A ground-state bootstrap for a spin-½ chain with XXZ, XX and ZX terms

Each site n ∈ ℤ has a spin ½, with Pauli matrices Xₙ, Yₙ, Zₙ, and

H = Σₙ [XₙXₙ₊₁Zₙ₊₂ − 0.5 XₙXₙ₊₁ + ZₙXₙ₊₁].

Without a trial state, bound ⟨ZₙXₙ₊₁⟩ and the energy per site, e, in every translation-invariant ground state.

Bounds are rounded outwards (lower ones down, upper ones up). Widths and percentages come from the printed bounds.

A ground state is stationary and no local operator A can lower its energy, so ⟨[H, A]⟩ = 0 and ⟨A†[H, A]⟩ ≥ 0. Here

[H, Xₙ] = 2i(YₙXₙ₊₁ + Xₙ₋₂Xₙ₋₁Yₙ),
[H, Yₙ] = 2i(−0.5Xₙ₋₁Zₙ + Zₙ₋₁Zₙ − XₙXₙ₊₁ − 0.5ZₙXₙ₊₁ − Xₙ₋₂Xₙ₋₁Xₙ + Xₙ₋₁ZₙZₙ₊₁ + ZₙXₙ₊₁Zₙ₊₂),
[H, Zₙ] = 2i(0.5Xₙ₋₁Yₙ − Zₙ₋₁Yₙ + 0.5YₙXₙ₊₁ − Xₙ₋₁YₙZₙ₊₁ − YₙXₙ₊₁Zₙ₊₂).

A semidefinite program over locally translation-invariant density matrices on four spins gives only ⟨ZₙXₙ₊₁⟩ ≥ −0.708. Each line adds one equation, or the real part of one inequality, rescaled and with its strings translated to the origin. It was picked for its gain and brevity, from up to 12 violated ones tried at that step. Its value at the previous optimum and the program's new bound follow. Any last steps that gained almost nothing are left out.
- A = Y₂ + 3iX₁Z₂: ⟨6Z₁ + 10X₁X₂ − 2Z₁X₂ − 3X₁X₃ − 30X₁X₂Z₃ + 6X₁X₃Z₄⟩ ≥ 3 (was 1.41), and still ⟨ZₙXₙ₊₁⟩ ≥ −0.708.
- A = Y₁X₂: ⟨2X₁ + Z₁ − 2Z₁Z₃ + X₁Z₂X₃ − 2Y₁Y₂X₃ − 2Z₁Z₂X₃ + 2X₁X₂X₃X₄⟩ = 0 (was 1.00), and now ⟨ZₙXₙ₊₁⟩ ≥ −0.707.
- A = Y₁: ⟨2X₁X₂ + X₁Z₂ + Z₁X₂ − 2Z₁Z₂ + 2X₁X₂X₃ − 2X₁Z₂Z₃ − 2Z₁X₂Z₃⟩ = 0 (was −0.70), and now ⟨ZₙXₙ₊₁⟩ ≥ −0.700.

Starting afresh from ⟨ZₙXₙ₊₁⟩ ≤ 0.708:
- A = Z₂ + 3iZ₁Y₂: ⟨10X₁X₂ − 28Z₁X₂ + 3Z₁X₃ − 11X₁X₂Z₃ − 6Z₁X₃Z₄⟩ ≥ 6 (was −19.80), and now ⟨ZₙXₙ₊₁⟩ ≤ 0.348.
- A = 2X₁ − iY₁X₂ + iZ₁Y₂: ⟨2X₁X₂ − 4X₁Z₂ − 2Y₁Y₂ − 10Z₁X₂ − 2X₁X₃ + X₁Z₃ − 2Z₁Z₃ − 7X₁X₂Z₃ − 4X₁X₂X₄⟩ ≥ 4 (was 1.29), and now ⟨ZₙXₙ₊₁⟩ ≤ 0.282.
- A = Y₁: ⟨2X₁X₂ + X₁Z₂ + Z₁X₂ − 2Z₁Z₂ + 2X₁X₂X₃ − 2X₁Z₂Z₃ − 2Z₁X₂Z₃⟩ = 0 (was 0.39), and now ⟨ZₙXₙ₊₁⟩ ≤ 0.269.
- A = X₂ − Z₂ − 2iZ₁Y₂: ⟨8X₁X₂ + X₁Z₂ − 27Z₁X₂ − 2Z₁Z₂ − 4Z₁X₃ − 2X₁X₂X₃ − 14X₁X₂Z₃ − 2X₁Z₂Z₃ − 2Z₁X₂Z₃ − 8Z₁X₃Z₄⟩ ≥ 8 (was 6.04), and now ⟨ZₙXₙ₊₁⟩ ≤ 0.254.

Starting afresh from e ≤ 1.371:
- A = 2Z₂ + iZ₁Y₂: ⟨5X₁X₂ − 7Z₁X₂ + 2Z₁X₃ − 9X₁X₂Z₃ − 4Z₁X₃Z₄⟩ ≥ 4 (was −15.13), and now e ≤ 0.115.
- A = X₂ − 3iZ₁Y₂: ⟨9X₁X₂ − 28Z₁X₂ − 6Z₁X₃ − 10X₁X₂Z₃⟩ ≥ 0 (was −13.09), and now e ≤ 0.009.
- A = 2X₁Z₂ − Y₁Y₂: ⟨5X₁X₂ − 2Z₁X₂ − 2Z₁X₃ − 14X₁X₂Z₃ + 4X₁X₂X₄ + 4Z₁X₃Z₄⟩ ≥ 0 (was −5.41), and now e ≤ 0.001.

The state may be averaged over complex conjugation and over the Pauli strings that commute with H, which settles many equations. With the remaining ones that fit the window (for single strings A within it), and the inequalities of all A on k adjacent spins, the bounds are as follows. Widths are those of e, relative to the estimate |e| ≈ 1.27702 from the trial state below.

spins | k | equations | ⟨ZₙXₙ₊₁⟩ | e | width / |e| | time
3 | 1 | 1 | −0.708 to 0.684 | −1.485 to 0.143 | 127% | 0.08 s
4 | 2 | 6 | −0.693 to 0.134 | −1.339 to −0.394 | 74% | 0.1 s
5 | 3 | 28 | −0.633 to −0.309 | −1.28298 to −0.784 | 39% | 2 s
6 | 3 | 121 | −0.613 to −0.348 | −1.28298 to −0.808 | 37% | 22 s

A matrix-product state of bond dimension 32 has ⟨ZₙXₙ₊₁⟩ = −0.5242 and proves e ≤ −1.27702. On five spins:

conditions | ⟨ZₙXₙ₊₁⟩
equations only | −0.635 to 0.640
equations, k = 1 | −0.635 to 0.523
equations, k = 2 | −0.635 to 0.052
equations, k = 3 | −0.633 to −0.309
e ≤ −1.27702 only | −0.565 to −0.495
equations, k = 3, e ≤ −1.27702 | −0.543 to −0.519

The interval from commutators, of width 0.324, is 4.6 times wider than the one from the trial energy, of width 0.070. On five spins positivity alone gives e ≥ −1.28422, and commutators raise that to −1.28298, closing about 17% of its gap to −1.27702. Without a trial state, the best bounds are −0.613 ≤ ⟨ZₙXₙ₊₁⟩ ≤ −0.348 and −1.28298 ≤ e ≤ −0.808. They come from the first table's row for six spins. The programs' certificates are not printed.